Elementary eigenfunctions of CH⁶⁺ at E = −1/2

An electron in ℝ³ has H = −½Δ − 6/r_A − 1/r_B in atomic units, with A and B fixed R apart. In ξ = (r_A+r_B)/R and η = (r_B−r_A)/R, some eigenfunctions are an exponential times a polynomial. At which distances does that happen for axial angular momentum 2 and energy −1/2? Which levels are these, and what bounds follow at other R?

Bounds are rounded outwards (lower ones down, upper ones up). Slacks come from the printed bounds.

Put p = (1/2)R and ψ = (x+iy)²f(ξ)g(η), with AB along z. Then 2r_Ar_B(H + 1/2) acts on fg as X + Y, where
X = −(ξ²−1)∂² − 6ξ∂ + p²(ξ²−1) − 14pξ and Y = −(1−η²)∂² + 6η∂ + p²(1−η²) − 10pη,
the last coefficients being R times the charges' sum 7 and difference 5. A solution needs Xf = αf and Yg = −αg. With s = ξ − 1, X acts as follows on the powers of s that multiply e^(−ps):
1 → −8p − 8ps,
s → −6 + (−4p − 6)s − 6ps²,
s² → −16s − 14s² − 4ps³,
s³ → −30s² + (4p − 24)s³ − 2ps⁴,
s⁴ → −48s³ + (8p − 36)s⁴.
So it keeps polynomials of degree 4. In w = −η − 1, −Y has the same form, and keeps those of degree 2:
1 → −4p − 4pw,
w → −6 − 6w − 2pw²,
w² → −16w + (4p − 14)w².

The leading minors of α minus the first tridiagonal matrix are
α + 8p,
α² + 12pα + 6α + 32p²,
α³ + 12pα² + 20α² + 32p²α + 72pα + 84α − 320p²,
α⁴ + 8pα³ + 44α³ − 16p²α² + 160pα² + 564α² − 128p³α − 1280p²α + 672pα + 2016α − 2560p³ − 7680p²,
α⁵ + 80α⁴ − 80p²α³ + 2148α³ − 4288p²α² + 22320α² + 1024p⁴α − 66048p²α + 72576α + 20480p⁴ − 276480p².
The leading minors of α minus the second tridiagonal matrix are
α + 4p,
α² + 4pα + 6α,
α³ + 20α² − 16p²α + 84α − 128p².
Eliminating α, the two determinants share a root, for p ≠ 0, exactly when 2p² − 5 = 0 or 4p² + 9 = 0. That has one positive root. The zeros of f on ξ > 1 and of g on |η| < 1 then say which level it is, by Sturm's theorem, and it is named after its united-atom limit.

p ≈ 1.581, R₀ in [3.1622, 3.1623], α ≈ −16.00: f ≈ (ξ+0.68)(ξ+0.12)(ξ−2.55)(ξ−4.58)e^(−pξ) has 2 nodes and g ≈ η(η−0.63)e^(pη) has 2 nodes, so this is 7gδ.

By the virial theorem the product RE falls along a level as R grows. So (−1/2)R₀/R is a lower bound at every R < R₀, and an upper bound at every R > R₀. Here it is beside enclosures from long Laguerre and Legendre series with proved tails, the slack being its distance from their nearer end:
level | R | bound | enclosure | slack/(−E)
7gδ | 3 | E ≥ −0.5271 | [−0.5007, −0.5006] | 5.3%
7gδ | 3.3 | E ≤ −0.4791 | [−0.4994, −0.4993] | 4.0%